A donor in a parabolic dot

The confinement has ω_x = 0.1, ω_y = 0.25 and ω_z = 1. In effective atomic units and without spin, H = ½p² + 0.005x² + 0.03125y² + ½z² − 1/r. Enclose E, the lowest level with even parity under x → −x, odd parity under y → −y and even parity under z → −z, in the 3D continuum.

Bounds, including intermediate ones, are rounded outwards (lower ones down, upper ones up). Gaps and percentages come from the printed numbers.

Expanded, H = H₀ − 1/r with H₀ = ½p² + 0.005x² + 0.03125y² + ½z². Its normal modes have Ω = 0.1 along x; Ω = 0.25 along y, with one quantum of 0.25 for the odd parity; Ω = 1 along z. So its spectrum in the sector starts at E₀ = 0.925.

Dropping the harmonic terms leaves the Coulomb level n = 2, so E ≥ −1/8. Giving 0.22p² to the attraction puts its level n = 2 at −0.125/0.44. Then H₀ − 0.22p² starts at 0.925·√0.56 ≥ 0.6922. Together, E ≥ 0.4081. From above, the trial function r e^(−λr) with nℓ, abs(m) = 2p, 1 has ⟨H⟩ = 0.5λ² − 0.5λ + 0.898125/λ², and λ = 1.3 gives E ≤ 0.7265.

To prove E ≥ ε, show that H − ε has no negative eigenvalue. For a share t of the kinetic energy, write H − ε = [t(p² + λ²)/2 − 1/r] + W. The bracket is diagonal in the Sturmians, which are Coulomb functions with the common exponent λ and ⟨1/r⟩ = 1. Its entries are tλn − 1, with n = radial nodes + ℓ + 1, so only the first few are negative. If W ≥ 0, then W ≥ WP(PWP)⁻¹PW for any projector P (Aronszajn), and with P on a few Sturmians that leaves a finite matrix. For one function φ, with w = ⟨s, Wφ⟩ on each Sturmian s, the determinant changes sign, so that one negative eigenvalue is lifted, if ⟨φ, Wφ⟩ + Σw²/(tλn − 1) < 0. Sturmians left out of a table have w = 0.

Take t = 0.29, λ = 1.5 and ε = 0.453. Then H₀ − 0.145p² starts at 0.925·√0.71 ≥ 0.77941. That is at least ε + tλ²/2 = 0.77925, so W ≥ 0. For the single Sturmian φ with nℓ, abs(m) = 2p, 1,
  Wφ = [2.13/r − 1.578 + 0.005x² + 0.03125y² + ½z²]φ.
The table has each operator's element between s and φ at λ = 1. By scaling, w is their sum with the weights −1.578/1.5 = −1.052, 0.005/1.5³ ≈ 0.0014815, 0.03125/1.5³ ≈ 0.0092593 and 0.5/1.5³ ≈ 0.14815, plus 2.13 for s = φ.
s (nℓ, abs(m)) | overlap | x² | y² | z² | w | tλn − 1 | w²/(tλn − 1)
2p, 1 | 2 | 3 | 9 | 3 | 0.5582 | −0.13 | −2.397
3p, 1 | −1 | −9/2 | −27/2 | −9/2 | 0.2537 | 0.305 | 0.2110
4p, 1 | 0 | 9√10/10 | 27√10/10 | 9√10/10 | 0.5049 | 0.74 | 0.3445
4f, 3 | 0 | 6 | −6 | 0 | −0.04667 | 0.74 | 0.0029
4f, 1 | 0 | −2√15/5 | −6√15/5 | 8√15/5 | 0.8727 | 0.74 | 1.029
5p, 1 | 0 | −3√5/10 | −9√5/10 | −3√5/10 | −0.1190 | 1.175 | 0.01205
5f, 3 | 0 | −3√2/2 | 3√2/2 | 0 | 0.01650 | 1.175 | 2.3e-4
5f, 1 | 0 | √30/10 | 3√30/10 | −2√30/5 | −0.3086 | 1.175 | 0.08105
The last column and ⟨φ, Wφ⟩ = 0.5582 add up to −0.16 < 0. That lifts the bracket's only negative entry, so E ≥ 0.453.

A mixture φ = Σ c·s does better, at t = 0.18, λ = 2 and ε = 0.472. Then H₀ − 0.09p² starts at 0.925·√0.82 ≥ 0.83762. That covers ε + tλ²/2 = 0.832. With ⟨X⟩ for ⟨s, Xφ⟩ at λ = 2,
  w = ⟨s, Wφ⟩ = 1.64·n·c − 2.472⟨1⟩ + 0.005⟨x²⟩ + 0.03125⟨y²⟩ + 0.5⟨z²⟩.
s (nℓ, abs(m)) | c | ⟨1⟩ | ⟨x²⟩ | ⟨y²⟩ | ⟨z²⟩ | w | tλn − 1 | w²/(tλn − 1)
2p, 1 | 10 | 12.000 | 6.1936 | 18.581 | 5.2254 | 6.3603 | −0.28 | −144.48
3p, 1 | −4 | −11.000 | −12.109 | −36.327 | −9.6885 | 1.4720 | 0.08 | 27.085
4p, 1 | 0 | 3.1623 | 11.285 | 33.855 | 8.2232 | −2.5912 | 0.44 | 15.260
4f, 3 | 0 | 0 | 15.968 | −15.968 | 0 | −0.41916 | 0.44 | 0.399
4f, 1 | −1 | −2.0000 | −5.3730 | −16.119 | 10.242 | 2.9744 | 0.44 | 20.107
5p, 1 | 0 | 0 | −5.2965 | −15.889 | −3.1314 | −2.0887 | 0.8 | 5.4533
5f, 3 | 0 | 0 | −11.1033 | 11.1033 | 0 | 0.29146 | 0.8 | 0.106
5f, 1 | 0 | 0.70711 | 4.1927 | 12.578 | −4.8383 | −3.7531 | 0.8 | 17.607
6p, 1 | 0 | 0 | 1.0511 | 3.1532 | 0.23276 | 0.22017 | 1.16 | 0.0418
6f, 3 | 0 | 0 | 2.7341 | −2.7341 | 0 | −0.071770 | 1.16 | 0.00444
6f, 1 | 0 | 0 | −1.3309 | −3.9928 | −0.30121 | −0.28203 | 1.16 | 0.0686
6h, 3 | 0 | 0 | −2.16506 | 2.16506 | 0 | 0.056833 | 1.16 | 0.00278
6h, 1 | 0 | 0 | 1.0022 | 3.0067 | −4.0089 | −1.9055 | 1.16 | 3.1301
7p, 1 | 0 | 0 | −0.025877 | −0.077632 | 0.10351 | 0.049200 | 1.52 | 0.00159
7f, 3 | 0 | 0 | −0.088388 | 0.088388 | 0 | 0.0023202 | 1.52 | 3.54e-6
7f, 1 | 0 | 0 | 0.13693 | 0.41079 | 0.47926 | 0.25315 | 1.52 | 0.0422
7h, 3 | 0 | 0 | 0.62500 | −0.62500 | 0 | −0.016406 | 1.52 | 1.77e-4
7h, 1 | 0 | 0 | −0.289319 | −0.867956 | 1.15728 | 0.55007 | 1.52 | 0.199
Here Σ cw = 54.74 and the last column sums to −54.97. Their total is negative, so E ≥ 0.472.

Now P takes all Sturmians with n ≤ N. The upper bound is Rayleigh–Ritz's in the same shells, with its own λ, and both are checked in interval arithmetic.
N | functions | λ | t | lower | upper | gap/binding | seconds, given λ
2 | 1 | 1.6 | 0.262 | 0.458 | 0.73 | 0.63 | 0.02
3 | 2 | 1.3 | 0.335 | 0.471 | 0.68 | 0.48 | 0.02
4 | 5 | 1.7 | 0.229 | 0.480 | 0.535 | 0.13 | 0.02
6 | 14 | 2 | 0.1756 | 0.4884 | 0.5010 | 0.029 | 0.03
8 | 30 | 2 | 0.1748 | 0.4905 | 0.4935 | 0.0069 | 0.04
11 | 70 | 2 | 0.1744 | 0.49167 | 0.49213 | 0.0011 | 0.08
15 | 168 | 2.5 | 0.1202 | 0.491866 | 0.4918887 | 5.2e-5 | 0.3
21 | 440 | 3 | 0.08709 | 0.49187898 | 0.49187935 | 8.5e-7 | 2
The binding energy obeys 0.43312065 ≤ E₀ − E ≤ 0.43312102, and relative gaps use its lower end. The earlier lower bounds fall short of the best upper one by 142% (free atom), 19% (shared kinetic energy), 9.0% (one-function projection) and 4.6% (mixture). For a host like CdTe (mass 0.1, permittivity 10) the energy unit is 27.2 meV, so this level lies about 11.8 meV below E₀.

Keeping only the lowest angular momenta, at N = 15 and the same λ, with t searched afresh:
max ℓ | its weight in ψ at N = 21 (uncertified) | lower | upper
1 | 0.8823 | 0.456 | 0.66
3 | 0.1025 | 0.4846 | 0.524
5 | 0.0131 | 0.4900 | 0.4981
7 | 0.0018 | 0.49130 | 0.4931
9 | 2.6e-4 | 0.49171 | 0.49211

The best Ritz function's moments (uncertified), with the first trial's in brackets, are ⟨1/r⟩ ≈ 0.503 (0.650), ⟨x²⟩ ≈ 1.89 (0.888), ⟨y²⟩ ≈ 4.05 (2.66) and ⟨z²⟩ ≈ 0.471 (0.888).

Varying a factor on the confining frequencies:
factor | E₀ | binding at least | at most
0.3 | 0.2775 | 0.27069 | 0.27072
0.7 | 0.6475 | 0.37395 | 0.37396
1 | 0.925 | 0.43312 | 0.43313
1.4 | 1.295 | 0.49978 | 0.49979

The sector's lowest level of H + gz² is concave in g, and its slope is the mean ⟨z²⟩. So the chords between lower bounds at ±g and E ≤ 0.49187935 enclose that mean.
g | lower at g | lower at −g | mean ≥ | ≤
0.002 | 0.49282072 | 0.49093488 | 0.4706 | 0.4723
0.0001 | 0.49192611 | 0.49183185 | 0.4676 | 0.4750
0.00002 | 0.49188841 | 0.49186956 | 0.453 | 0.490